Effective mass along ∇x from the ground state's density, in an orthorhombic lattice with space group Pbcm

In the infinite continuum, H = −∇² + (∇²√ρ)/√ρ has ground state √ρ, where

ρ = 1 + 0.15 C₁ − 0.7 C₂ − 0.3 C₃
C₁ = cos x
C₂ = sin x sin y
C₃ = sin x cos y sin z

The coordinates are the phases of the reciprocal basis vectors, in which ∇² = ∂x² + 1.5∂y² + 0.5∂z². For small k along ∇x the lowest band is φ|k|². Bound φ = m/m*, which is also a mean-field condensate's superfluid fraction at this density.

Bounds are rounded outwards (lower ones down, upper ones up). Percentages come from the printed numbers.

For periodic u, the state √ρ exp(iκ(x + u)) has energy κ²J, where J = ⟨ρ|∇(x + u)|²⟩ is a mean over the cell. The best u is exact to order κ², so φ = min J. Subdividing the cell proves 0.22 ≤ ρ ≤ 1.78, so φ ≥ 0.22. By Cauchy–Schwarz, any conserved current also gives a lower bound. A uniform one gives φ ≥ 1/⟨1/ρ⟩ ≥ 0.81, and straight streamlines (Leggett) the mean of each line's harmonic mean, φ ≥ 0.83. At fixed x, ρ averages to 1 + 0.15 cos x, so the best u(x) gives the harmonic mean of that, φ ≤ 0.989.

Any u has a residual r = ∇·ρ∇(x + u), and correcting it would lower J by exactly ⟨r (−∇·ρ∇)⁻¹ r⟩. Replacing ρ there by its extremes puts the minimum between J − R/0.22 and J − R/1.78, where R = ⟨r (−∇²)⁻¹ r⟩. These twelve waves are needed, with −∇²f = tf:

wave | t | mean square
f₁ = sin x | 1 | 1/2
f₂ = cos x sin y | 2.5 | 1/4
f₃ = cos x cos y sin z | 3 | 1/8
f₄ = sin y | 1.5 | 1/2
f₅ = cos y sin z | 2 | 1/4
f₆ = sin 2x | 4 | 1/2
f₇ = cos 2x sin y | 5.5 | 1/4
f₈ = cos 2x cos y sin z | 6 | 1/8
f₉ = sin 2x cos 2z | 6 | 1/4
f₁₀ = sin 2x cos 2y | 10 | 1/4
f₁₁ = sin 2x sin 2y sin z | 10.5 | 1/8
f₁₂ = sin 2x cos 2y cos 2z | 12 | 1/8

∇x·∇C₁ = −f₁, ∇x·∇C₂ = f₂ and ∇x·∇C₃ = f₃. So u = 0 has r = −0.15 f₁ − 0.7 f₂ − 0.3 f₃ and R = 0.15²×(1/2)/1 + 0.7²×(1/4)/2.5 + 0.3²×(1/8)/3 ≈ 0.06400, giving 0.709 ≤ φ ≤ 0.965, which gains nothing from below. Next vary u in f₁, f₂ and f₃.

−∇·(C₁∇f₁) = f₆
−∇·(C₂∇f₁) = −f₇
−∇·(C₃∇f₁) = −f₈
−∇·(C₁∇f₂) = (3/4) f₄ + (7/4) f₇
−∇·(C₂∇f₂) = (1/2) f₆ − (5/4) f₁₀
−∇·(C₃∇f₂) = (5/4) f₁₁
−∇·(C₁∇f₃) = f₅ + 2 f₈
−∇·(C₂∇f₃) = (11/8) f₁₁
−∇·(C₃∇f₃) = (1/4) f₆ − (3/8) f₉ + (5/8) f₁₀ − (3/4) f₁₂

With coefficients c₁, c₂ and c₃, J = 1 + 0.15 c₁ + 0.35 c₂ + 0.075 c₃ + 0.5 c₁² + 0.625 c₂² + 0.375 c₃². Near its minimum, u = −0.15 f₁ − 0.28 f₂ − 0.1 f₃ has J ≈ 0.9360 and
r = 0.0315 f₄ + 0.015 f₅ − 0.083 f₆ + 0.1785 f₇ + 0.075 f₈ + 0.01125 f₉ + 0.22625 f₁₀ − 0.20125 f₁₁ + 0.0225 f₁₂.
Then R ≈ 0.00456 (its largest parts being 32% from f₇, 28% from f₁₀ and 19% from f₆), so 0.915 ≤ φ ≤ 0.934. The best u has the symmetry of ∇x·∇ρ, and all such waves up to a cutoff give:

symmetrized waves in u | J ≤ | φ ≥ | φ ≤ | width/(1 − φ) | time
6 with t ≤ 3 | 0.936 | 0.916 | 0.934 | 26% | 33 ms
15 with t ≤ 7 | 0.9331 | 0.9234 | 0.9319 | 12% | 0.6 ms
34 with t ≤ 13.5 | 0.9308 | 0.9294 | 0.9307 | 1.9% | 0.6 ms
75 with t ≤ 22.5 | 0.93048 | 0.93014 | 0.93044 | 0.43% | 1 ms
166 with t ≤ 39.5 | 0.930382 | 0.930352 | 0.930379 | 0.039% | 35 ms
367 with t ≤ 68 | 0.9303723 | 0.9303709 | 0.9303722 | 0.0019% | 76 ms

So 1.0748386 ≤ m*/m ≤ 1.0748402. Second order in ρ − 1 gives 1 − 0.06400, which is provably too high, by about 8.1% of 1 − φ. Along ∇y, φ lies in [0.9127, 0.9128], so that direction is heavier. Along ∇z, φ lies in [0.9979, 0.9980], so that direction is lighter.

Changing the modulation gives:

ρ | second order | certified φ
1 + 0.075 C₁ − 0.35 C₂ − 0.15 C₃ | 0.9840 | [0.9837, 0.9838]
1 − 0.7 C₂ − 0.3 C₃ | 0.9473 | [0.9433, 0.9434]
1 + 0.15 C₁ − 0.3 C₃ | 0.9850 | [0.9848, 0.9849]
1 + 0.15 C₁ − 0.7 C₂ | 0.9398 | [0.9349, 0.9350]